Zero-point energy of ⁶³Cu⁷⁹Br from local energies

The ¹Σ⁺ state of ⁶³Cu⁷⁹Br, not rotating, is modelled in cm⁻¹ on the whole line by

H = −0.9437 d²/dx² + V, V = 22890y² + 2800y⁴, y = 1 − e⁻ˣ < 1.

Here x = 1.4(r − 2.223) for a bond length r in Å, and the reduced mass 35.011 u gives the kinetic coefficient K = 0.9437. V was fitted to CCSD(T)/def2-TZVPP energies from 2.02 to 2.53 Å (rms error 0.9 cm⁻¹ about its unrounded minimum) and made to keep a single well outside that range; the rounded numbers define H.

Enclose the lowest eigenvalue E₀, and test the spectroscopic formulas for ⁶³Cu⁷⁹Br against it. All claims are about this model, not about experiment.

Bounds, including any figure marked "at least", are rounded outwards (lower ones down, upper ones up). Slacks and percentages come from the printed numbers.

Expanding, V = 22890(x² − x³ + 0.7057x⁴ + …). Perturbation theory then gives levels Y₀₀ + ωₑ(v + ½) − ωₑxₑ(v + ½)², with ωₑ = 2√(0.9437·22890) = 293.947567, ωₑxₑ = 0.770544 and Dunham's constant Y₀₀ = 0.043289.

A Morse curve D(y − η)² has levels (2v + 1)√(KD)(1 − η) − K(v + ½)². With D = 22910 and η = 0, V minus that curve is about −20y² + 2800y⁴, which is at least −0.036 (lowest at y = −0.060). So

E₀ ≥ √(0.9437·22910) − 0.9437/4 − 0.036 ≥ 146.766.

For A = d/dx + W(y), H = K A†A + U with U = V − KW² + K(1 − y)dW/dy, so E₀ ≥ min U. A linear W repeats the Morse comparison. A term wy² in W keeps U bounded below for |w| < √(2800/0.9437) = 54.5. Take

W = −0.5 + 155.8y,
U ≈ 146.7925 − 17.03y² + 2800y⁴.

U has minima 146.7666 at y = −0.055 and 146.7666 at y = 0.055, so E₀ ≥ 146.766. That is no real gain over the Morse bound. It is still 0.058 under the best upper bound below, 146.8241321. In an uncertified grid solution the discarded K⟨A†A⟩ accounts for 6.5×10⁻⁵ cm⁻¹, and the rest is the mean of U above the bound.

From above, take φ = exp(−155.5x − 156e⁻ˣ). Integrating by parts, 312⟨yⁿ⁺¹⟩ = (1 − n)⟨yⁿ⟩ + n⟨yⁿ⁻¹⟩, so ⟨y⟩ = 0.003205, ⟨y²⟩ = 0.00320512821, ⟨y³⟩ = 1.027×10⁻⁵ and ⟨y⁴⟩ = 3.07527×10⁻⁵. The kinetic energy is 0.9437·155.5/2, and

E₀ ≤ ⟨H⟩ ≈ 73.3726750 + 73.3653846 + 0.0861075, at most 146.824168.

The local energy Hφ/φ ≈ 146.981 − 75.88y² + 2800y⁴ has variance σ² = 0.030808. Also V ≥ 23000y² − 1.1, which puts E₁ above 438.7. Temple's inequality, E₀ ≥ ⟨H⟩ − σ²/(E₁ − ⟨H⟩), then lowers ⟨H⟩ by 0.030808/(438.7 − 146.824168) ≈ 0.0001056, to E₀ ≥ 146.824061.

Now multiply φ by a polynomial F(y). Any positive ψ gives Barta's bound E₀ ≥ min Hψ/ψ, which is the factorization with W = −ψ′/ψ; a linear program chooses F for it. Temple's bound uses the F of lowest energy (Ritz's). Each slack is the distance below 146.8241321, relative to the anharmonic shift |E₀ − ωₑ/2| = 0.150.

degree ≤ | Barta | slack | Temple | slack | Ritz (upper) | time
0 | 146.46 | 243% | 146.824061 | 0.047% | 146.824168 | 100 ms
2 | 146.764 | 40% | 146.824075 | 0.038% | 146.824150 | 400 ms
4 | 146.767 | 38% | 146.8241312 | 0.00060% | 146.8241323 | 500 ms
6 | 146.8225 | 1.1% | 146.8241320 | 6.7×10⁻⁵% | 146.8241321 | 700 ms
8 | 146.824094 | 0.025% | 146.8241320 | 6.7×10⁻⁵% | 146.8241321 | 2.4 s

Barta's certificate for degree ≤ 4 is F = 1 + 0.00026y + 0.1y² + 0.09y³ + 0.02y⁴. Its local energy dips to 146.7674 at y = −0.057 and 146.7680 at y = 0.053, while φ has an rms width of 0.057 in y. Sturm's theorem shows that neither F nor (H − 146.767)(Fφ)/φ has a root with y ≤ 1.

Barta's bound passes Temple's for φ alone at degree 8. For ⁶³Cu⁷⁹Br the best enclosure is 146.8241320 ≤ E₀ ≤ 146.8241321 cm⁻¹. Hence ωₑ/2 = 146.974 is too high by at least 0.14, ωₑ/2 − ωₑxₑ/4 = 146.7811 is too low by at least 0.042 and ωₑ/2 − ωₑxₑ/4 + Y₀₀ = 146.824437 is too high by at least 0.00030.

Gaps and ratios use the printed bounds unless stated. Intermediate decimals and uncertified values are each rounded from full precision, but the tested formulas use the printed constants. The final lower bound is the table's at degree 6, and the worked certificates are lower rungs.